Raising a lower bound with T1 and T2 operators, a few at a time: 8 electrons in 6 orbitals of carbodiimide with its C–N3 bond stretched to 1.70 Å

Carbodiimide (CH₂N₂, SMILES N=C=N, with its heavy atoms numbered from the left), with its C–N3 bond stretched from 1.20 to 1.70 Å. Bond lengths in Å: N3–H5 1.00. We keep 8 electrons in 6 localized RHF/cc-pVDZ orbitals, and freeze the other 14. Filled in the mean field: 1 = σ(N3–H5), 2 = sp(N3), 3 = σ(C–N3), 4 = p(N3). Empty: 5 = σ*(C–N3), 6 = σ*(N3–H5).

Let a_p and b_p remove an up and a down electron from orbital p, and E_pq = a_p†a_q + b_p†b_q. Then H = Σ h_pq E_pq + ½ Σ (pq|rs) (E_pq E_rs − δ_qr E_ps) is defined by these rounded integrals, with h_pq = h_qp and (pq|rs) = (qp|rs) = (rs|pq). Any others are set to zero. That can drop small repulsion integrals, apart from their mean field, which we add to h. With that and the rounding, this H is only a model of the active space. Energies are in millihartree.
h11 = −4284, h22 = −4207, h33 = −3700, h44 = −3839, h55 = −3822, h66 = −3112, h12 = −295, h13 = −56, h15 = 26, h16 = −670, h23 = −259, h25 = 90, h26 = 20, h34 = 8, h35 = 575, h36 = −11, h56 = 17
(11|11) = 773, (11|22) = 488, (11|33) = 374, (11|44) = 525, (11|55) = 527, (11|66) = 676, (22|22) = 745, (22|33) = 418, (22|44) = 570, (22|55) = 585, (22|66) = 472, (33|33) = 628, (33|44) = 428, (33|55) = 556, (33|66) = 344, (44|44) = 574, (44|55) = 550, (44|66) = 479, (55|55) = 674, (55|66) = 486, (66|66) = 659
(12|12) = 18, (13|13) = 14, (14|14) = 45, (15|15) = 39, (16|16) = 164, (23|23) = 25, (24|24) = 80, (25|25) = 68, (26|26) = 30, (34|34) = 27, (35|35) = 142, (45|45) = 29, (46|46) = 22, (56|56) = 27
(11|12) = 37, (11|16) = 59, (11|25) = 24, (11|26) = 46, (11|35) = −123, (11|36) = 21, (22|12) = 10, (22|13) = −11, (22|15) = 28, (22|16) = 130, (22|23) = 19, (22|26) = −39, (22|35) = −127, (22|36) = −17, (22|56) = 47, (33|13) = 16, (33|15) = −31, (33|16) = 76, (33|23) = 32, (33|25) = −60, (33|26) = −18, (33|35) = 59, (44|12) = 27, (44|16) = 121, (44|23) = 23, (44|25) = −17, (44|35) = −101, (44|56) = 13, (55|12) = 20, (55|13) = 13, (55|15) = −15, (55|16) = 141, (55|23) = 32, (55|25) = −41, (55|35) = −84, (55|56) = 11, (66|12) = 23, (66|15) = 10, (66|16) = 13, (66|25) = 15, (66|26) = 37, (66|35) = −112, (66|36) = 18, (66|56) = 12
(12|15) = 12, (12|16) = 19, (12|25) = 19, (12|26) = 17, (12|35) = −14, (13|15) = −21, (13|16) = 12, (13|25) = −13, (13|56) = −14, (14|24) = 34, (14|34) = 11, (14|46) = 25, (15|23) = −12, (15|25) = 26, (15|36) = −12, (15|56) = 28, (16|26) = −10, (16|35) = −47, (23|25) = −34, (23|26) = −15, (23|35) = −13, (24|34) = 18, (24|45) = −15, (24|46) = 18, (25|26) = 25, (25|56) = 12, (34|45) = −14, (36|56) = −13

E₀ is the lowest energy of this finite-basis H for 8 electrons with total spin 0. ⟨H⟩ is linear in the moments γ_pq = ⟨E_pq⟩ and Γ(pq|rs) = ⟨E_pq E_rs⟩ − δ_qr γ_ps, the spin-free one- and two-electron reduced density matrices (RDMs). As H is real, we can take the state to be real, with γ_pq = γ_qp and Γ(pq|rs) = Γ(rs|pq) = Γ(qp|sr). Minimizing ⟨H⟩ over all values of the moments that meet a chosen set of necessary conditions is a semidefinite program, and gives a lower bound (the variational 2-RDM method, or bootstrap).

Our operators are the excitations E_pq, the triplet excitations M_pq = √6 b_p†a_q, the singlet pairs S_pq = b_q a_p + b_p a_q, the triplet pairs T_pq = √6 a_q a_p, the hole pairs S† and T†, and c_p = √2 a_p and c†. The square roots only clear fractions. Averaging a state over all directions of its spin leaves γ and Γ unchanged, so we always do so, for trial states too. Then γ and Γ determine the averages of our operators' products, through ⟨a_p†a_q⟩ = γ_pq/2, ⟨a_p†b_r†b_s a_q⟩ = [2Γ(pq|rs) + Γ(ps|rq)]/6 and ⟨a_p†a_r†a_s a_q⟩ = [Γ(pq|rs) − Γ(ps|rq)]/6, and the same with a and b exchanged.

The N-representability conditions that we impose are:
- Sum rules, two for the number of electrons and one for the total spin: Σ γ_pp = 8, Σ_r Γ(pq|rr) = 7γ_pq and Σ_r Γ(pr|rq) = −2γ_pq.
- The square O†O has ⟨O†O⟩ ≥ 0 for every real combination O of the operators in a chosen basis, so that their moment matrix ⟨A†B⟩ is positive semidefinite. It has a block for each type of operator, and the constant 1 counts as type E. Complete blocks give the P (S, T), Q (S†, T†) and G (E, M) conditions.

For a cubic operator O, the three-body terms cancel in the anticommutator {O†, O} = O†O + OO†, which we take as its square. So ⟨{O†, O}⟩ ≥ 0 is one more condition on the same moments (Erdahl). Cubic operators in the basis get blocks of their own, with entries ⟨{A†, B}⟩. The blocks Ec and Ma hold the products E_pq c_r (spin 1/2) and M_pq a_r (spin 3/2), and if complete they give the T2 condition. Sc and Ta hold S_pq c_r (spin 1/2) and T_pq a_r (spin 3/2), and give T1. Not all are independent, as S_pq c_r + S_qr c_p + S_rp c_q = 0.

This H is small enough to diagonalize, so we do that first. To make a trial state, we take the main kets of the exact lowest state, and optimize and round their amplitudes. This trial state, which we don't normalize, gives an upper bound. In its kets, pq creates the singlet pair a_p†b_q† + a_q†b_p†, and pp creates a_p†b_p†.
ψ = 1000|11 22 33 44⟩ − 105|11 22 44 55⟩ − 88|22 33 44 66⟩ − 52|11 33 44 55⟩ − 40|11 22 33 55⟩ − 23|11 23 44 55⟩ − 21|11 22 35 44⟩ − 18|12 33 44 66⟩ − 17|22 33 44 55⟩ − 15|11 33 44 66⟩ − 14|11 22 33 66⟩ − 14|11 33 44 56⟩ + 14|16 22 35 44⟩ − 11|13 22 44 56⟩ + 10|22 44 55 66⟩ + 8|12 33 44 55⟩ + 7|11 22 33 56⟩ − 7|16 22 33 44⟩ + 7|22 33 44 56⟩ + 6|11 22 44 56⟩ + 6|16 22 44 55⟩ + 6|33 44 55 66⟩ + 4|11 25 33 44⟩ − 4|15 22 33 44⟩ + 4|22 33 55 66⟩ + 3|11 22 36 44⟩ + 3|11 26 33 44⟩ + 2|11 23 44 56⟩ + 2|11 44 55 66⟩ + 2|12 44 55 66⟩ + 2|15 33 44 66⟩ − 2|16 25 33 44⟩ + 2|22 35 44 66⟩ + 2|23 44 55 66⟩ + |16 23 44 55⟩ − |26 33 44 55⟩
Its energy is U ≈ −18586.570, and its correlation energy, counted from its first ket, is 41. The orbitals hold 1.98, 1.99, 1.97, 2.00, 0.04 and 0.02 electrons. By the gap we mean U minus the lower bound, and by a gain or loss a rise or fall of the lower bound. We also use E₀ to judge our progress and decide when to stop.

We start with every linear and quadratic operator in the basis. The bound is then −18589.284.

At each step we look for single operators or small groups that would rule out the current minimizer, and shortlist them, mainly by cheap estimates that use ψ. We try each candidate by solving again, and keep the one that raises the bound most per operator. Those that we show or work through are picked afterwards: the winner, and a sample that favours large gains and violations. Choices are made before rounding, and ties or very near ties are broken arbitrarily. Gains, losses and computed bounds follow from the rounded gaps, so a very small gain or loss shows as zero. Moments, matrix entries, weights and other diagnostics are each rounded from unrounded values, so they can disagree in the last digits, or show as zero when small. Numbers are computed in floating point unless they are called proved. Proved bounds are rounded outwards, and the windows between them come from the printed numbers, as do percentages. By the minimizer we mean the optimal moments, taken near their analytic centre if they aren't unique.

Step 1. The gap is 2.714. We try 28 candidates, and show 5.
The off-diagonal moments that lower the minimizer's energy most, relative to ψ, are Γ(16|16) = −0.185 (−0.174 in ψ; coefficient 164 in ⟨H⟩, counting every term with this moment), Γ(15|15) = −0.056 (−0.033 in ψ; coefficient 39 in ⟨H⟩), Γ(35|35) = −0.212 (−0.206 in ψ; coefficient 142 in ⟨H⟩) and Γ(15|25) = −0.027 (−0.016 in ψ; coefficient 52 in ⟨H⟩).
Gains from some candidates: M11a6, M21a6, M55a6 and M61a6 → 0.078; M13a6, M23a6, M31a6 and M32a6 → 0.041; M55a6 and M61a6 → 0.004; S33c1, S55c1 and S66c1 → 0.098; S33c1, S55c1, S66c1 and S66c2 → 0.137.
A larger group can help where its members can't. So when progress is slow, we may also add many of a block's operators at once, and repeatedly drop those that the certificate needs least. Of the groups along the way that are small enough for one step (never over 14) and keep over 15% of the gain that the pruning starts with, we take the one that gains most per operator. Blocks that are hardly violated or lack fewer than four operators are left out. A dash means that the operators added gain too little to be worth pruning, or that pruning left no such group. In blocks Ec, Ma and Sc the pruning starts from only 64 of the missing operators.
block | lowest eigenvalue if complete | missing operators | gain from all | group left by pruning | its gain | per operator
Ec | −0.013 | 216 | 2.637 | E11c2, E11c5, E12c1, E15c1, E22c1, E31c1, E31c6, E36c1, E41c4, E44c1, E51c6, E56c1 | 0.147 | 0.012
Ma | −0.013 | 90 | 2.315 | M11a5, M12a6, M13a6, M21a5, M21a6, M23a5, M23a6, M31a6, M32a5, M32a6, M61a2, M61a3, M61a5, M65a6 | 0.878 | 0.063
Sc | −0.016 | 90 | 1.013 | S11c2, S11c6, S22c6, S33c1, S44c6, S55c1, S66c1 | 0.360 | 0.051
We keep M11a5, M12a6, M13a6, M21a5, M21a6, M23a5, M23a6, M31a6, M32a5, M32a6, M61a2, M61a3, M61a5 and M65a6.

The dual solution is a certificate: it writes ⟨H⟩ as the bound plus nonnegative terms, such as weighted squares. A term's slack is its value in ψ, so the slacks add up to the gap and show where the bound, or ψ, falls short. In a tight certificate, an operator's square can therefore have a large weight only if the operator nearly annihilates ψ. A certificate's split into squares isn't unique, so squares that we quote in different places can come from different splits. If a square averages to −v at the minimizer, forcing it up to zero should raise the bound by about kv²/2, where k is its stiffness. A new operator often gains more than that, since it allows other squares too. One extra solve gives the stiffness of every square: 1/k = gᵀ(∇²Φ)⁻¹g, where g is the gradient of that average with respect to the independent moments, and Φ = −μ Σ log det is the interior-point solver's barrier, summed over the blocks and scalar inequalities, at the central path's point with μ = gap/200.

Step 2. The gap is 1.836. We try 29 candidates, and show 7.
Terms with most slack, taking at most one from each block: the square of E56 − 0.91 E11 − 0.84 E66 + 1.08 + … with weight 23 has 0.26; the square of T16† + 0.96 T25† + 0.56 T35† + 0.33 T12† + … with weight 31 has 0.17.
(a) The minimizer has Γ(13|51) = 0.043 (0.037 in ψ; coefficient −42 in ⟨H⟩) and Γ(12|51) = −0.011 (−0.007 in ψ; coefficient 24 in ⟨H⟩). For A = S15c6, B = S12c6 and C = S13c6,
⟨{A†, A}⟩ = 4 − 2γ11 − 2γ55 − 2γ66 + 2Γ(11|55) + Γ(11|66) + 2Γ(15|51) + Γ(55|66) = 0.0022
⟨{A†, B}⟩ = −2γ25 + 2Γ(11|25) + 2Γ(12|51) + Γ(25|66) = −0.0034, ⟨{B†, B}⟩ = 4 − 2γ11 − 2γ22 − 2γ66 + 2Γ(11|22) + Γ(11|66) + 2Γ(12|21) + Γ(22|66) = 0.0066
⟨{A†, C}⟩ = −2γ35 + 2Γ(11|35) + 2Γ(13|51) + Γ(35|66) = 0.0040, ⟨{B†, C}⟩ = −2γ23 + 2Γ(11|23) + 2Γ(12|31) + Γ(23|66) = 0.0002, ⟨{C†, C}⟩ = 4 − 2γ11 − 2γ33 − 2γ66 + 2Γ(11|33) + Γ(11|66) + 2Γ(13|31) + Γ(33|66) = 0.0105
So O = A + 0.5B − 0.4C has ⟨{O†, O}⟩ = −0.0012, against 0.0028 in ψ.
Adding S12c6, S13c6 and S15c6 would give the enlarged matrix the lowest eigenvalue −0.00087, whose eigenvector's square has stiffness 11000, which suggests a gain of 0.004. They gain 0.005, though none of them helps alone.
(b) The minimizer has Γ(13|51) = 0.043 (0.037 in ψ; coefficient −42 in ⟨H⟩). For A = M11a5, B = M53a5, C = M13a6 and D = M21a5,
⟨{A†, A}⟩ = 3γ11 − 3Γ(11|11) − Γ(11|55) − 2Γ(15|51) = 0.0117
⟨{A†, B}⟩ = −Γ(11|35) − 2Γ(13|51) = −0.0033, ⟨{B†, B}⟩ = 3γ55 − Γ(33|55) − 2Γ(35|53) − 3Γ(55|55) = 0.0056
⟨{A†, C}⟩ = Γ(13|56) − Γ(16|53) = 0.0315, ⟨{B†, C}⟩ = −2Γ(15|56) − Γ(16|55) = 0.0046, ⟨{C†, C}⟩ = 3γ11 − 2Γ(11|33) − 2Γ(11|66) − Γ(13|31) − Γ(16|61) + Γ(33|66) − Γ(36|63) = 0.114
⟨{A†, D}⟩ = 3γ12 − 3Γ(11|12) − 2Γ(12|55) − Γ(15|52) = 0.0088, ⟨{B†, D}⟩ = −Γ(12|53) − 2Γ(13|52) = 0.000, ⟨{C†, D}⟩ = 0, ⟨{D†, D}⟩ = 3γ22 − 2Γ(11|22) + Γ(11|55) − Γ(12|21) − Γ(15|51) − 2Γ(22|55) − Γ(25|52) = 0.06
So O = A + 0.7B − 0.3C − 0.1D has ⟨{O†, O}⟩ = −0.0019, against 0.0024 in ψ.
Adding M53a5 would give eigenvalue −0.0025 and stiffness 17000, so we expect 0.053. It gains 0.103.
Gains from other candidates: M22a6 → 0.056; M32a3 → 0.016; M51a6 → 0.080; M52a3 → 0.012; M63a6 → 0.018.
We keep M53a5, which takes two electrons from σ(C–N3) and σ*(C–N3) and puts one into σ*(C–N3).

Step 3. The gap is 1.733. We try 29 candidates, and show 9.
The minimizer has Γ(44|56) = −0.006 (−0.002 in ψ; coefficient 26 in ⟨H⟩) and Γ(55|66) = 0.015 (0.003 in ψ). For A = M44a6, B = M65a6 and C = M11a5,
⟨{A†, A}⟩ = 3γ44 − 3Γ(44|44) − Γ(44|66) − 2Γ(46|64) = −0.0002
⟨{A†, B}⟩ = −Γ(44|56) − 2Γ(45|64) = 0.0015, ⟨{B†, B}⟩ = 3γ66 − Γ(55|66) − 2Γ(56|65) − 3Γ(66|66) = 0.0029
⟨{A†, C}⟩ = 0, ⟨{B†, C}⟩ = Γ(11|66) + 2Γ(16|61) = 0.0045, ⟨{C†, C}⟩ = 3γ11 − 3Γ(11|11) − Γ(11|55) − 2Γ(15|51) = 0.012
So O = A − 0.6B + 0.2C has ⟨{O†, O}⟩ = −0.0016, against 0.00035 in ψ.
Adding M44a6 would give eigenvalue −0.0022 and stiffness 19000, so we expect 0.046. It gains 0.058.
Other candidates:
add | lowest eigenvector of the enlarged matrix | eigenvalue −v | eigenvector's square in ψ | k | kv²/2 | gain
M13a5 | 0.6 M53a5 + 0.5 M11a5 + 0.4 M13a5 + 0.3 M21a6 + … | −0.0015 | 0.0016 | 17000 | 0.019 | 0.056
M15a6 | 0.7 M11a5 + 0.6 M65a6 − 0.3 M13a6 + 0.013 M15a6 + … | −0.00054 | 0.00076 | 110000 | 0.016 | 0.032
M22a5 | 0.6 M22a5 + 0.6 M11a5 − 0.2 M13a6 + 0.2 M53a5 + … | −0.0011 | 0.00073 | 25000 | 0.015 | 0.031
M25a6 | 0.5 M31a6 + 0.5 M21a6 + 0.4 M12a6 − 0.014 M25a6 + … | −0.0010 | 0.0017 | 110000 | 0.055 | 0.080
M31a3 | 0.6 M21a6 + 0.4 M11a5 − 0.4 M31a6 − 0.4 M31a3 + … | −0.00090 | 0.0016 | 15000 | 0.006 | 0.015
M35a6 | 0.7 M31a6 + 0.6 M65a6 + 0.3 M11a5 − 0.011 M35a6 + … | −0.00061 | 0.00085 | 84000 | 0.016 | 0.033
M51a5 | 0.7 M11a5 − 0.5 M31a6 + 0.3 M51a5 − 0.3 M13a6 + … | −0.0012 | 0.0013 | 17000 | 0.012 | 0.042
M51a6 | 0.6 M51a6 − 0.6 M65a6 − 0.4 M11a5 − 0.2 M21a6 + … | −0.0051 | 0.0021 | 3500 | 0.046 | 0.055
We keep M25a6, which takes two electrons from σ*(C–N3) and σ*(N3–H5) and puts one into sp(N3).

Step 4. The gap is 1.653. We try 29 candidates, and show 5.
Gains from some candidates: M11a6 → 0.021; M22a6 → 0.062; M35a6 → 0.016; M44a6 → 0.064; M51a6 → 0.068.
We again add many operators at once and prune them. In blocks Ec, Ma and Sc the pruning starts from only 64 of the missing operators.
block | lowest eigenvalue if complete | missing operators | gain from all | group left by pruning | its gain | per operator
Ec | −0.0087 | 216 | 1.576 | – | – | –
Ma | −0.010 | 74 | 1.254 | M11a6, M22a6, M31a5, M33a6, M35a6, M51a2, M51a6, M52a3, M55a6, M61a6 | 0.714 | 0.071
Sc | −0.0083 | 90 | 0.395 | S11c2, S11c6, S22c1, S22c6, S33c1, S44c1, S44c6, S55c1, S66c1 | 0.145 | 0.016
We keep M11a6, M22a6, M31a5, M33a6, M35a6, M51a2, M51a6, M52a3, M55a6 and M61a6.

Step 5. The gap is 0.939. We try 25 candidates, and show 10.
Terms with most slack: the square of M11a6 + 0.78 M22a6 + 0.69 M23a5 + 0.65 M31a6 + … with weight 32 has 0.16; the square of T35† + 0.54 T25† − 0.27 T16† + 0.19 T15† + … with weight 103 has 0.08; the square of E16 − 0.46 E35 + 0.16 E26 + 0.1 E61 + … with weight 296 has 0.07.
The minimizer has Γ(55|66) = 0.010 (0.003 in ψ) and Γ(66|66) = 0.0188 (0.0175 in ψ). For A = M65a6, B = M44a5, C = M13a6 and D = M61a5,
⟨{A†, A}⟩ = 3γ66 − Γ(55|66) − 2Γ(56|65) − 3Γ(66|66) = 0.00288
⟨{A†, B}⟩ = Γ(44|66) + 2Γ(46|64) = 0.00114, ⟨{B†, B}⟩ = 3γ44 − 3Γ(44|44) − Γ(44|55) − 2Γ(45|54) = 0.00101
⟨{A†, C}⟩ = −Γ(13|56) − 2Γ(16|53) = 0.0133, ⟨{B†, C}⟩ = 0, ⟨{C†, C}⟩ = 3γ11 − 2Γ(11|33) − 2Γ(11|66) − Γ(13|31) − Γ(16|61) + Γ(33|66) − Γ(36|63) = 0.117
⟨{A†, D}⟩ = Γ(15|56) − Γ(16|55) + 3Γ(16|66) = 0.0118, ⟨{B†, D}⟩ = −2Γ(14|46) − Γ(16|44) = −0.0002, ⟨{C†, D}⟩ = 0, ⟨{D†, D}⟩ = 3γ66 + Γ(11|55) − 2Γ(11|66) − Γ(15|51) − Γ(16|61) − 2Γ(55|66) − Γ(56|65) = 0.138
So O = A − 0.8B − 0.1C − 0.1D has ⟨{O†, O}⟩ = −0.00080, against 0.00060 in ψ.
Adding M44a5 would give eigenvalue −0.00070 and stiffness 86000, so we expect 0.021. It gains 0.026.
Other candidates:
add | eigenvector | −v | in ψ | k | kv²/2 | gain
M11a2 | 0.6 M21a6 − 0.4 M11a2 + 0.4 M12a6 + 0.3 M22a6 + … | −0.0010 | 0.0014 | 15000 | 0.008 | 0.019
M31a2 | 0.4 M33a6 − 0.4 M11a5 − 0.4 M55a6 − 0.05 M31a2 + … | −0.00016 | 0.0010 | 170000 | 0.002 | 0.006
M31a3 | 0.5 M31a3 + 0.4 M33a6 − 0.4 M11a6 − 0.4 M61a6 + … | −0.0018 | 0.0016 | 15000 | 0.024 | 0.038
M33a5 | 0.8 M33a5 + 0.4 M65a6 − 0.2 M53a5 + 0.2 M11a5 + … | −0.0016 | 0.00045 | 32000 | 0.041 | 0.052
M51a3 | 0.7 M32a5 − 0.3 M33a6 + 0.3 M31a5 − 0.03 M51a3 + … | −0.0015 | 0.00086 | 51000 | 0.057 | 0.053
M51a5 | 0.5 M51a5 − 0.4 M33a6 + 0.4 M61a6 + 0.3 M55a6 + … | −0.0015 | 0.00037 | 34000 | 0.038 | 0.053
M52a5 | 0.5 M55a6 − 0.4 M21a6 − 0.4 M22a6 + 0.3 M52a5 + … | −0.00069 | 0.0012 | 20000 | 0.005 | 0.019
M52a6 | 0.8 M51a6 + 0.2 M55a6 + 0.2 M31a6 − 0.2 M52a6 + … | −0.0017 | 0.0015 | 38000 | 0.055 | 0.061
M62a3 | 0.7 M23a5 + 0.3 M12a6 − 0.2 M33a6 + 0.016 M62a3 + … | −0.0010 | 0.0010 | 74000 | 0.037 | 0.066
We keep M62a3, which takes two electrons from sp(N3) and σ(C–N3) and puts one into σ*(N3–H5).

Step 6. The gap is 0.873. We try 28 candidates, and show 6.
add | eigenvector | −v | in ψ | k | kv²/2 | gain
M31a3 | 0.5 M31a3 + 0.5 M33a6 − 0.4 M61a6 + 0.4 M31a6 + … | −0.0015 | 0.0015 | 16000 | 0.018 | 0.028
M51a3 | 0.6 M32a5 − 0.4 M33a6 + 0.3 M31a5 − 0.03 M51a3 + … | −0.0012 | 0.00071 | 50000 | 0.036 | 0.041
M51a5 | 0.5 M51a5 − 0.4 M33a6 − 0.4 M21a6 + 0.4 M61a6 + … | −0.0015 | 0.00038 | 30000 | 0.034 | 0.054
M52a5 | 0.5 M55a6 − 0.5 M22a6 + 0.3 M52a5 − 0.3 M21a6 + … | −0.00074 | 0.0011 | 16000 | 0.004 | 0.017
M53a6 | 0.6 M61a6 − 0.6 M33a6 + 0.3 M11a6 + 0.1 M53a6 + … | −0.00065 | 0.0011 | 48000 | 0.010 | 0.025
M62a5 | 0.6 M11a5 + 0.4 M65a6 + 0.4 M23a5 + 0.04 M62a5 + … | −0.00010 | 0.0010 | 230000 | 0.001 | 0.005
We keep M51a5, which takes two electrons from σ(N3–H5) and σ*(C–N3) and puts one into σ*(C–N3). The new certificate has M51a5 in the square of M33a6 + 0.62 M21a6 + 0.6 M31a6 − 0.37 M51a5 + …, with weight 36.

Step 7. The gap is 0.819. We try 26 candidates, and show 7.
Slack in each block or other part of the certificate, leaving out any that rounds to zero: E 0.10, M 0.08, S 0.04, S† 0.10, T† 0.16, Ma 0.34.
The minimizer has Γ(55|66) = 0.009 (0.003 in ψ) and γ56 = −0.0034 (−0.0018 in ψ; coefficient 34 in ⟨H⟩). For A = M51a6, B = M61a6, C = M52a6 and D = M61a5,
⟨{A†, A}⟩ = 3γ55 − 2Γ(11|55) + Γ(11|66) − Γ(15|51) − Γ(16|61) − 2Γ(55|66) − Γ(56|65) = 0.00475
⟨{A†, B}⟩ = 3γ56 − 2Γ(11|56) − Γ(15|61) − 3Γ(56|66) = −0.00163, ⟨{B†, B}⟩ = 3γ66 − Γ(11|66) − 2Γ(16|61) − 3Γ(66|66) = 0.0044
⟨{A†, C}⟩ = −2Γ(12|55) + Γ(12|66) − Γ(15|52) − Γ(16|62) = 0.0143, ⟨{B†, C}⟩ = −2Γ(12|56) − Γ(16|52) = 0.0006, ⟨{C†, C}⟩ = 3γ55 − 2Γ(22|55) + Γ(22|66) − Γ(25|52) − Γ(26|62) − 2Γ(55|66) − Γ(56|65) = 0.062
⟨{A†, D}⟩ = −3Γ(56|56) = −0.0145, ⟨{B†, D}⟩ = Γ(11|56) − Γ(15|61) − 3Γ(56|66) = −0.0011, ⟨{C†, D}⟩ = 0, ⟨{D†, D}⟩ = 3γ66 + Γ(11|55) − 2Γ(11|66) − Γ(15|51) − Γ(16|61) − 2Γ(55|66) − Γ(56|65) = 0.140
So O = A + 0.4B − 0.2C + 0.1D has ⟨{O†, O}⟩ = −0.00077, against 0.0018 in ψ.
Adding M52a6 would give eigenvalue −0.0013 and stiffness 49000, so we expect 0.041. It gains 0.041.
Other candidates:
add | eigenvector | −v | in ψ | k | kv²/2 | gain
M12a5 | 0.6 M65a6 + 0.5 M11a6 + 0.3 M12a5 + 0.3 M23a5 + … | −0.00041 | 0.00046 | 100000 | 0.008 | 0.020
M31a3 | 0.5 M61a6 − 0.5 M31a3 + 0.4 M21a6 + 0.4 M32a5 + … | −0.00082 | 0.0011 | 27000 | 0.009 | 0.015
M33a5 | 0.8 M33a5 + 0.5 M65a6 − 0.2 M53a5 + 0.1 M32a5 + … | −0.0017 | 0.00048 | 31000 | 0.045 | 0.051
M34a6 | 0.7 M33a6 + 0.3 M31a6 + 0.3 M32a5 − 0.1 M34a6 + … | −0.00021 | 0.00051 | 81000 | 0.002 | 0.003
M43a6 | 0.7 M33a6 − 0.3 M23a5 + 0.3 M22a6 + 0.04 M43a6 + … | −0.00011 | 0.00050 | 240000 | 0.001 | 0.004
M62a6 | 0.4 M21a6 − 0.4 M11a6 − 0.3 M55a6 − 0.3 M62a6 + … | −0.00044 | 0.0010 | 45000 | 0.004 | 0.014
We keep M33a5, which takes two electrons from σ(C–N3) and σ*(C–N3) and puts one into σ(C–N3). To see why M33a5 and M52a3 go together, note that M33a5|11 23 44 55⟩ = −M52a3|11 22 33 44⟩. These kets have amplitudes −23 and 1000 in ψ, so they cancel in M33a5 − 0.023 M52a3. Its square averages to 0.0015 in ψ, against 0.0046 for M33a5 alone. The new certificate has M33a5 in the square of M33a5 − 0.46 M22a6 + 0.44 M65a6 − 0.43 M21a6 + …, with weight 32.

Step 8. The gap is 0.768. We try 27 candidates, and show 9.
The minimizer has Γ(55|66) = 0.009 (0.003 in ψ). For A = M51a6, B = M61a6, C = M52a6 and D = M61a5,
⟨{A†, A}⟩ = 3γ55 − 2Γ(11|55) + Γ(11|66) − Γ(15|51) − Γ(16|61) − 2Γ(55|66) − Γ(56|65) = 0.00480
⟨{A†, B}⟩ = 3γ56 − 2Γ(11|56) − Γ(15|61) − 3Γ(56|66) = −0.00166, ⟨{B†, B}⟩ = 3γ66 − Γ(11|66) − 2Γ(16|61) − 3Γ(66|66) = 0.0041
⟨{A†, C}⟩ = −2Γ(12|55) + Γ(12|66) − Γ(15|52) − Γ(16|62) = 0.0140, ⟨{B†, C}⟩ = −2Γ(12|56) − Γ(16|52) = 0.0007, ⟨{C†, C}⟩ = 3γ55 − 2Γ(22|55) + Γ(22|66) − Γ(25|52) − Γ(26|62) − 2Γ(55|66) − Γ(56|65) = 0.062
⟨{A†, D}⟩ = −3Γ(56|56) = −0.0150, ⟨{B†, D}⟩ = Γ(11|56) − Γ(15|61) − 3Γ(56|66) = −0.0008, ⟨{C†, D}⟩ = 0, ⟨{D†, D}⟩ = 3γ66 + Γ(11|55) − 2Γ(11|66) − Γ(15|51) − Γ(16|61) − 2Γ(55|66) − Γ(56|65) = 0.140
So O = A + 0.4B − 0.2C + 0.1D has ⟨{O†, O}⟩ = −0.00077, against 0.0018 in ψ.
Adding M52a6 would give eigenvalue −0.0013 and stiffness 46000, so we expect 0.039. It gains 0.045.
Gains from other candidates: M12a5 → 0.023; M15a6 → 0.017; M21a3 → 0.007; M32a3 → 0.014; M53a4 → 0.006; M53a6 → 0.017; M62a6 → 0.011; M63a6 → 0.023.
We keep M52a6, which takes two electrons from sp(N3) and σ*(N3–H5) and puts one into σ*(C–N3). Since M52a6 takes an electron from the nearly empty σ*(N3–H5), and its adjoint puts an electron into the nearly full sp(N3), both nearly annihilate ψ, and its square averages to only 0.069 there.

Step 9. The gap is 0.723. We try 29 candidates, and show 9.
add | eigenvector | −v | in ψ | k | kv²/2 | gain
M11a3 | 0.4 M21a6 + 0.3 M51a6 − 0.3 M11a3 − 0.3 M33a6 + … | −0.00027 | 0.00079 | 64000 | 0.002 | 0.005
M15a6 | 0.5 M65a6 − 0.5 M31a6 + 0.5 M11a5 + 0.011 M15a6 + … | −0.00033 | 0.00031 | 120000 | 0.007 | 0.015
M22a5 | 0.7 M22a5 + 0.5 M65a6 + 0.3 M11a5 + 0.1 M23a5 + … | −0.00059 | 0.00027 | 53000 | 0.009 | 0.019
M34a5 | 0.6 M33a5 − 0.5 M33a6 − 0.2 M51a6 + 0.06 M34a5 + … | −0.00019 | 0.00053 | 150000 | 0.003 | 0.008
M34a6 | 0.7 M33a6 + 0.4 M33a5 − 0.3 M55a6 − 0.1 M34a6 + … | −0.00030 | 0.00057 | 55000 | 0.002 | 0.008
M51a3 | 0.7 M32a5 + 0.3 M21a6 + 0.3 M31a5 − 0.024 M51a3 + … | −0.00072 | 0.00039 | 85000 | 0.022 | 0.031
M53a6 | 0.5 M51a5 + 0.5 M55a6 + 0.3 M32a5 − 0.2 M53a6 + … | −0.0010 | 0.0013 | 31000 | 0.016 | 0.026
M62a6 | 0.5 M33a6 + 0.4 M21a6 − 0.4 M11a6 − 0.3 M62a6 + … | −0.00032 | 0.00084 | 44000 | 0.002 | 0.008
M63a6 | 0.6 M63a6 − 0.5 M51a6 + 0.2 M33a5 − 0.2 M22a6 + … | −0.00089 | 0.00068 | 30000 | 0.012 | 0.024
We keep M51a3, which takes two electrons from σ(N3–H5) and σ(C–N3) and puts one into σ*(C–N3). Note that M31a5|11 22 44 55⟩ = −M51a3|11 22 33 44⟩. These kets have amplitudes −105 and 1000 in ψ, so they cancel in M31a5 − 0.1 M51a3. Its square averages to 0.050 in ψ, against 0.12 for M31a5 alone.

Step 10. The gap is 0.692. We try 29 candidates, and show 10.
Terms with most slack: the square of M11a6 + 0.91 M23a5 + 0.8 M31a6 + 0.73 M22a6 + … with weight 29 has 0.11; the square of E16 − 0.39 E35 − 0.1 E25 + 0.17 + … with weight 359 has 0.07.
add | eigenvector | −v | in ψ | k | kv²/2 | gain
M13a5 | 0.7 M23a5 + 0.4 M13a5 + 0.3 M53a5 − 0.2 M32a5 + … | −0.00085 | 0.00045 | 57000 | 0.021 | 0.038
M21a2, M31a2 | 0.7 M21a6 + 0.6 M21a2 + 0.2 M12a6 − 0.2 M51a6 + … | −0.0012 | 0.00041 | 21000 | 0.015 | 0.029
M22a5 | 0.7 M22a5 + 0.5 M65a6 + 0.3 M11a5 + 0.2 M23a5 + … | −0.00061 | 0.00028 | 54000 | 0.010 | 0.020
M32a3 | 0.5 M33a6 − 0.3 M31a5 + 0.3 M32a3 − 0.3 M32a5 + … | −0.00044 | 0.00062 | 54000 | 0.005 | 0.020
M32a3, M34a6, M62a6 | 0.7 M33a6 − 0.3 M62a6 + 0.3 M32a3 − 0.3 M31a5 + … | −0.0012 | 0.0012 | 11000 | 0.008 | 0.039
M32a3, M62a6, M63a6 | 0.5 M33a6 + 0.4 M63a6 − 0.3 M62a6 − 0.3 M22a6 + … | −0.0012 | 0.0011 | 9400 | 0.007 | 0.056
M43a5 | 0.7 M33a5 − 0.4 M33a6 − 0.3 M53a5 − 0.2 M43a5 + … | −0.00055 | 0.00084 | 18000 | 0.003 | 0.008
M43a6 | 0.8 M33a6 + 0.3 M33a5 − 0.2 M31a5 + 0.07 M43a6 + … | −0.00030 | 0.00069 | 93000 | 0.004 | 0.012
M53a6 | 0.5 M55a6 + 0.5 M51a5 − 0.4 M11a6 − 0.2 M53a6 + … | −0.00063 | 0.0014 | 27000 | 0.005 | 0.015
M63a6 | 0.6 M51a6 − 0.5 M63a6 + 0.2 M61a6 − 0.2 M33a5 + … | −0.00070 | 0.00077 | 47000 | 0.012 | 0.023
We keep M13a5, which takes two electrons from σ(C–N3) and σ*(C–N3) and puts one into σ(N3–H5). Since M13a5 puts an electron into the nearly full σ(N3–H5), and its adjoint puts an electron into the nearly full σ(C–N3), both nearly annihilate ψ, and its square averages to only 0.0030 there. The new certificate has M13a5 in the square of M23a5 + 0.75 M11a6 − 0.49 M32a5 + 0.41 M13a5 + …, with weight 45.

Step 11. The gap is 0.654. We try 29 candidates, and show 6.
Gains from some candidates: M11a3 → 0.008; M15a6 → 0.021; M22a5 → 0.023; M31a3 → 0.011; M44a5 → 0.023; M63a6 → 0.025.
We again add many operators at once and prune them. In blocks Ec and Sc the pruning starts from only 64 of the missing operators.
block | lowest eigenvalue if complete | missing operators | gain from all | group left by pruning | its gain | per operator
Ec | −0.0035 | 216 | 0.577 | – | – | –
Ma | −0.0029 | 58 | 0.255 | M12a5, M15a6, M22a5, M63a6 | 0.094 | 0.024
Sc | −0.0034 | 90 | 0.093 | S11c2, S11c6, S13c2, S22c1, S22c6, S33c1, S44c1, S44c6, S55c1, S56c2, S66c1 | 0.021 | 0.0019
We keep M63a6, which takes two electrons from σ(C–N3) and σ*(N3–H5) and puts one into σ*(N3–H5).

Step 12. The gap is 0.629. We try 29 candidates, and show 7.
add | eigenvector | −v | in ψ | k | kv²/2 | gain
M21a2 | 0.7 M21a6 + 0.4 M21a2 + 0.3 M12a6 + 0.3 M32a5 + … | −0.00063 | 0.00068 | 43000 | 0.009 | 0.022
M21a2, M31a2 | 0.7 M21a6 + 0.6 M21a2 + 0.3 M12a6 − 0.2 M11a5 + … | −0.0013 | 0.00035 | 22000 | 0.019 | 0.033
M22a5 | 0.7 M22a5 + 0.4 M65a6 + 0.3 M11a5 + 0.2 M23a5 + … | −0.00056 | 0.00020 | 65000 | 0.010 | 0.023
M44a5 | 0.7 M65a6 − 0.5 M44a5 + 0.2 M23a5 + 0.1 M31a6 + … | −0.00035 | 0.00016 | 190000 | 0.012 | 0.023
M52a4 | 0.8 M32a5 + 0.4 M21a6 + 0.3 M33a5 − 0.006 M52a4 + … | −0.00019 | 0.00059 | 240000 | 0.004 | 0.010
M52a5 | 0.5 M32a5 + 0.4 M33a5 + 0.3 M11a6 + 0.2 M52a5 + … | −0.00013 | 0.00040 | 290000 | 0.002 | 0.006
M53a6 | 0.6 M55a6 + 0.4 M51a5 − 0.4 M11a6 − 0.2 M53a6 + … | −0.00041 | 0.0010 | 38000 | 0.003 | 0.010
We keep M22a5, which takes two electrons from sp(N3) and σ*(C–N3) and puts one into sp(N3). Note that M22a5|11 23 44 55⟩ = M52a3|11 22 33 44⟩. These kets have amplitudes −23 and 1000 in ψ, so they cancel in M22a5 + 0.023 M52a3. Its square averages to 0.0024 in ψ, against 0.0055 for M22a5 alone. The new certificate has M22a5 in the square of M22a5 − 0.7 M61a6 + 0.7 M31a6 + 0.69 M11a5 + …, with weight 32.

Step 13. The gap is 0.606. We try 29 candidates, and show 8.
Slack by part: E 0.08, M 0.05, S 0.04, S† 0.09, T† 0.10, Ma 0.25.
add | eigenvector | −v | in ψ | k | kv²/2 | gain
M12a5 | 0.7 M22a5 + 0.4 M12a5 + 0.2 M11a6 + 0.2 M21a5 + … | −0.00036 | 0.00017 | 140000 | 0.009 | 0.018
M15a6 | 0.5 M51a6 − 0.4 M65a6 − 0.4 M11a5 − 0.014 M15a6 + … | −0.00049 | 0.00049 | 81000 | 0.010 | 0.022
M21a2 | 0.7 M21a6 + 0.4 M32a5 + 0.3 M21a2 + 0.3 M12a6 + … | −0.00045 | 0.00051 | 60000 | 0.006 | 0.017
M32a3, M62a6 | 0.5 M33a6 − 0.4 M22a6 − 0.3 M62a6 + 0.3 M32a3 + … | −0.0010 | 0.0010 | 13000 | 0.007 | 0.029
M43a5 | 0.7 M33a5 − 0.3 M33a6 − 0.3 M22a6 − 0.2 M43a5 + … | −0.00029 | 0.00065 | 37000 | 0.002 | 0.005
M52a4 | 0.8 M32a5 + 0.4 M21a6 + 0.2 M31a5 − 0.005 M52a4 + … | −0.00013 | 0.00056 | 310000 | 0.003 | 0.007
M52a5 | 0.5 M32a5 + 0.3 M11a6 − 0.3 M51a6 + 0.2 M52a5 + … | −0.00012 | 0.00037 | 340000 | 0.002 | 0.006
M62a6 | 0.5 M33a6 − 0.4 M55a6 − 0.3 M51a6 − 0.3 M62a6 + … | −0.00041 | 0.00083 | 73000 | 0.006 | 0.015
We keep M15a6, which takes two electrons from σ*(C–N3) and σ*(N3–H5) and puts one into σ(N3–H5).

Step 14. The gap is 0.584. We try 29 candidates, and show 6.
add | eigenvector | −v | in ψ | k | kv²/2 | gain
M12a5 | 0.6 M22a5 + 0.4 M12a5 + 0.2 M11a6 + 0.2 M23a5 + … | −0.00037 | 0.00017 | 160000 | 0.011 | 0.024
M21a2, M31a2 | 0.7 M21a6 + 0.6 M21a2 + 0.3 M12a6 + 0.1 M31a2 + … | −0.0010 | 0.00030 | 23000 | 0.012 | 0.024
M32a3, M34a6, M62a6 | 0.6 M33a6 − 0.3 M22a6 − 0.3 M62a6 + 0.3 M32a3 + … | −0.0010 | 0.0011 | 14000 | 0.007 | 0.034
M41a6 | 0.4 M11a5 − 0.4 M11a6 + 0.4 M65a6 − 0.2 M41a6 + … | −0.00022 | 0.00051 | 26000 | 0.001 | 0.001
M52a5 | 0.5 M32a5 + 0.3 M11a6 + 0.3 M31a5 + 0.2 M52a5 + … | −0.00015 | 0.00031 | 280000 | 0.003 | 0.007
M53a6 | 0.5 M55a6 + 0.5 M51a5 − 0.4 M11a6 − 0.2 M53a6 + … | −0.00050 | 0.0013 | 37000 | 0.005 | 0.012
We keep M12a5, which takes two electrons from sp(N3) and σ*(C–N3) and puts one into σ(N3–H5).

Step 15. The gap is 0.560. We try 29 candidates, and show 7.
add | eigenvector | −v | in ψ | k | kv²/2 | gain
M21a2 | 0.7 M21a6 + 0.4 M32a5 + 0.3 M21a2 + 0.3 M12a6 + … | −0.00042 | 0.00043 | 69000 | 0.006 | 0.017
M21a2, M31a2 | 0.7 M21a6 + 0.6 M21a2 + 0.2 M12a6 + 0.1 M31a2 + … | −0.0011 | 0.00023 | 21000 | 0.013 | 0.024
M24a6 | 0.5 M23a5 + 0.3 M31a6 + 0.3 M51a6 − 0.08 M24a6 + … | −0.00010 | 0.00070 | 250000 | 0.001 | 0.003
M32a3 | 0.5 M33a6 − 0.4 M32a5 − 0.3 M31a5 + 0.3 M32a3 + … | −0.00031 | 0.00035 | 79000 | 0.004 | 0.014
M52a4 | 0.8 M32a5 + 0.4 M21a6 − 0.2 M22a5 − 0.005 M52a4 + … | −0.00013 | 0.00053 | 320000 | 0.003 | 0.007
M53a6 | 0.5 M51a5 + 0.5 M55a6 − 0.4 M11a6 − 0.2 M53a6 + … | −0.00059 | 0.0013 | 32000 | 0.006 | 0.016
M62a6 | 0.4 M33a6 − 0.3 M22a6 − 0.3 M51a6 − 0.3 M62a6 + … | −0.00036 | 0.00067 | 72000 | 0.005 | 0.014
We keep M21a2, which takes two electrons from σ(N3–H5) and sp(N3) and puts one into sp(N3).

In tables, O combines the new operators, and perhaps some already in the basis, so that its square has a negative average at the minimizer.

Steps 16 to 24, showing only what we keep:
step | gap | add | O | ⟨{O†, O}⟩ | in ψ | gain
16 | 0.543 | M53a6 | (no short one found with round coefficients and a sizeable violation) | – | – | 0.012
17 | 0.531 | M11a3, M12a3, M62a6 | (no short one found with round coefficients and a sizeable violation) | – | – | 0.032
18 | 0.499 | M21a3, M32a3 | (no short one found with round coefficients and a sizeable violation) | – | – | 0.018
19 | 0.481 | M63a5 | (no short one found with round coefficients and a sizeable violation) | – | – | 0.009
20 | 0.472 | M31a3 | (no short one found with round coefficients and a sizeable violation) | – | – | 0.011
21 | 0.461 | M31a2 | (no short one found with round coefficients and a sizeable violation) | – | – | 0.008
22 | 0.453 | M62a5 | (no short one found with round coefficients and a sizeable violation) | – | – | 0.007
23 | 0.446 | M11a2 | (no short one found with round coefficients and a sizeable violation) | – | – | 0.007
24 | 0.439 | M52a4 | (no short one found with round coefficients and a sizeable violation) | – | – | 0.008

At steps 15 and 18 we also tried adding many operators at once and pruning them, but got no better small group. With 49 operators added, the bound is −18587.001 and the gap is 0.431. We stop here, after trying two more steps and undoing them, because they gain little per operator. The first one's best candidate, M34a6, would gain only 0.003. Adding many operators at once and pruning them gives no better small group.

To judge what completing one block would gain, we can add up kv²/2 over the negative eigenvectors that it would have at the last minimizer:
block | lowest eigenvalue | Σ kv²/2 | gain
Ec | −0.0024 | 0.18 | 0.356
Ma | −0.0021 | 0.025 | 0.032
Sc | −0.0033 | 0.049 | 0.091
Ta | 0.0007 | 0 | 0.000
Completing every cubic block would leave a gap of 0.075.

To see which of the first 18 choices still matter, we take each out of the final basis in turn:
operators | gain when added | loss if removed now
M11a5, M12a6, M13a6, M21a5, M21a6, M23a5, M23a6, M31a6, M32a5, M32a6, M61a2, M61a3, M61a5, M65a6 | 0.878 | 1.165
M53a5 | 0.103 | 0.004
M25a6 | 0.080 | 0.020
M11a6, M22a6, M31a5, M33a6, M35a6, M51a2, M51a6, M52a3, M55a6, M61a6 | 0.714 | 0.527
M62a3 | 0.066 | 0.043
M51a5 | 0.054 | 0.005
M33a5 | 0.051 | 0.009
M52a6 | 0.045 | 0.043
M51a3 | 0.031 | 0.033
M13a5 | 0.038 | 0.015
M63a6 | 0.025 | 0.012
M22a5 | 0.023 | 0.018
M15a6 | 0.022 | 0.031
M12a5 | 0.024 | 0.024
M21a2 | 0.017 | 0.008
M53a6 | 0.012 | 0.026
M11a3, M12a3, M62a6 | 0.032 | 0.044
M21a3, M32a3 | 0.018 | 0.037

Call an orbital full if it holds over 1.5 electrons in ψ, empty if under 0.5, and otherwise half-full. This is what the bound loses when a whole class of operators is taken out of the basis, leaving aside the constant and any linear operators:
block | takes electrons from | puts them into | operators | loss
Ma | full, full | full | 8 | 0.084
Ma | empty, full | full | 18 | 1.305
Ma | empty, empty | full | 3 | 0.133
Ma | full, full | empty | 7 | 0.363
Ma | empty, full | empty | 11 | 0.479
Ma | empty, empty | empty | 2 | 0.048

A cheaper search takes the candidate with the highest score per operator at each step, without trying the others. Let −v be the lowest eigenvalue that the candidate's block would have at the minimizer, and s the average in ψ of that eigenvector's square. To offset the factors √6, we divide the violations in blocks Ma and Ta by 1.5 before comparing them. From the same start, each score picks up to 14 operators, and stops sooner if it finds no candidate that fits. These are its picks, and the gap after each:
By the violation v: E36c1 → 2.685; S11c5, S11c6, S13c6 and S22c6 → 2.651; S44c6 → 2.600; S33c1, S55c1 and S66c1 → 2.409; S11c2 → 2.331; S15c6 → 2.319; S12c6 → 2.270; S25c6 → 2.233; S26c1 → 2.210.
By the relative violation v/(v + s): M43a4 → 2.714; M42a4 → 2.714; M41a4 → 2.714; M44a5 → 2.711; M44a6 → 2.702; M14a5 → 2.702; M53a5 → 2.702; M12a5 → 2.702; M21a2 → 2.702; M31a2 → 2.702; M22a4 → 2.702; M24a5 → 2.701; M41a3 → 2.701; M34a5 → 2.701.
By their product v²/(v + s): E36c1 → 2.685; M11a6, M51a5, M51a6 and M53a6 → 2.633; S33c1, S55c1, S66c1 and S66c2 → 2.480; M61a6 → 2.404; S11c2 → 2.310; M21a6 → 2.269; M55a6 → 2.244; M52a6 → 2.206.
By the estimate kv²/2, capped at gap × v/(v + s): E36c1 → 2.685; S16c3, S16c5 and S66c3 → 2.618; S11c6, S33c1, S55c1 and S66c1 → 2.507; S11c2 → 2.414; M11a6, M53a6 and M61a6 → 2.308; S44c1 → 2.266; S22c1 → 2.224.
The search above, which also added many operators at once and pruned them, left 1.836 after 14 operators.

The sum-of-squares certificate for the conditions that we chose, rounded to rational numbers and verified in exact arithmetic, proves E₀ ≥ −18587.002. These are some of its main squares:
weight | operator | slack
69 | M31a6 + 0.8 M22a5 + 0.59 M23a5 + 0.42 M11a5 + … | 0.023
64 | M21a6 + 0.76 M32a5 + 0.4 M12a6 + 0.39 M33a6 + … | 0.018
45 | M65a6 − 0.38 M11a6 − 0.37 M22a5 − 0.36 M22a6 + … | 0.028
31 | M23a5 + 0.72 M11a6 + 0.41 M61a6 + 0.29 M13a5 + … | 0.015
27 | M33a6 − 0.87 M32a5 − 0.73 M55a6 + 0.67 M22a6 + … | 0.033
23 | M51a6 − 0.91 M11a3 + 0.6 M51a5 + 0.58 M55a6 + … | 0.023

With the trial state, we have proved −18587.002 ≤ E₀ ≤ −18586.569, a window of 0.433, or 1.1% of ψ's correlation energy. Our earlier diagonalization gave E₀ ≈ −18586.626, so the lower bound is off by 0.376 and the upper by 0.057.